The hyperfine ground state of an organic radical with 5 nuclei

A spin 1/2, S₁, has H = Σ A S₁·I (model values, MHz) with 1 × ³¹P (I = 1/2, A = 40), 1 × ¹H (I = 1/2, A = 10), 2 × ¹H (I = 1/2, A = 6) and 1 × ¹⁹F (I = 1/2, A = −1). Bound the lowest energy E₀.

Bounds are rounded outwards (lower ones down, upper ones up), term by term in the sums for δ. Errors come from the printed bounds.

E₀ is at least the sum of the minima of H's parts, and for spins a ≤ b a dot product lies between −a(b+1) and ab. Nucleus by nucleus, E₀ ≥ −40×(1/2)×(1/2 + 1) − 10×(1/2)×(1/2 + 1) − 2×6×(1/2)×(1/2 + 1) − 1×(1/2)×(1/2) = −46.75.

Call the groups' total spins S₂ to S₅. A star of bonds has no sign problem, so by Perron–Frobenius the ground state has each at its largest size, K = 1/2 for S₂, 1/2 for S₃, 2×1/2 = 1 for S₄ and 1/2 for S₅. Lieb–Mattis gives its total spin, S = |1/2 + 1/2 + 1 − 1/2 − 1/2| = 1. The collinear state gives E₀ ≤ −(1/2)×(40×1/2 + 10×1/2 + 6×1 + 1×1/2) = −15.75, and group by group E₀ ≥ −40×(1/2)×(1/2 + 1) − 10×(1/2)×(1/2 + 1) − 6×(1/2)×(1 + 1) − 1×(1/2)×(1/2) = −43.75.

Slice the couplings into nested layers, each with one coupling to a sum of spins S(…):
  30 S₁·S₂ ≥ −30×(1/2)×(1/2 + 1) = −22.5
  4 S₁·S(2,3) ≥ −4×(1/2)×(1 + 1) = −4
  6 S₁·S(2,3,4) ≥ −6×(1/2)×(2 + 1) = −9
  −S₁·S₅ ≥ −1×(1/2)×(1/2) = −0.25
So E₀ ≥ −35.75.

The negative couplings give at least −0.25, and the positive ones can be treated better. For spin 1/2 and A > 0 the ground state has every group up and the central spin down, mixed with single flip-flops. Its energy is −ΣAK/2 − δ, where the secular equation reads δ = Σ A²K/(2ΣAK + 2δ − A). Here 2ΣAK = 62 and A²K = 40²×1/2 = 800, 10²×1/2 = 50, 6²×1 = 36. The right side falls with δ, so upper and lower bounds alternate, starting from half the largest A:
  δ ≤ 20 gives δ ≥ 800/62 + 50/92 + 36/96 ≥ 12.9 + 0.54 + 0.37 = 13.81
  δ ≥ 13.81 gives δ ≤ 800/49.62 + 50/79.62 + 36/83.62 ≤ 16.13 + 0.63 + 0.44 = 17.2
  δ ≤ 17.2 gives δ ≥ 800/56.4 + 50/86.4 + 36/90.4 ≥ 14.184 + 0.578 + 0.398 = 15.16
  δ ≥ 15.16 gives δ ≤ 800/52.32 + 50/82.32 + 36/86.32 ≤ 15.291 + 0.608 + 0.418 = 16.317
So E₀ ≥ −0.25 − (62/4 + 16.317) = −32.067.

From above, couple spins of sizes a and b to c (a ⊗ b → c), step by step. In a coupled state Sᵢ acts as gᵢS(X) (projection theorem), with g = 1 at first. Joining X to Y adds the energy G times the product S(X)·S(Y), where G = Σ A gᵢgⱼ over the bonds between them:
  Align S(3,5) to 1: g = 1/2.
  S₁ with S₂, 1/2 ⊗ 1/2 → 0: product (0 − 0.75 − 0.75)/2 = −0.75, G = 40, energy −30.
  S(3,5) with S₄, 1 ⊗ 1 → 0: product (0 − 2 − 2)/2 = −2, G = 0, energy 0.
So E₀ ≤ −30, with S = 0.

Diagonalizing 11 states certifies −31.501 ≤ E₀ ≤ −31.500 MHz. Measured from the upper end, and relative to the 15.75 that it gains below the collinear state, the errors are 96.8% for nuclei, 78% for groups, 27% for layers, 3.6% for δ and 9.5% for the coupled state. At total Sᶻ = 1, ⟨Sᶻ⟩ ≈ −0.114 for S₁, 0.126 for S₂, 0.400 for S₃, 0.837 for S₄ and −0.250 for S₅, which add up to it apart from rounding.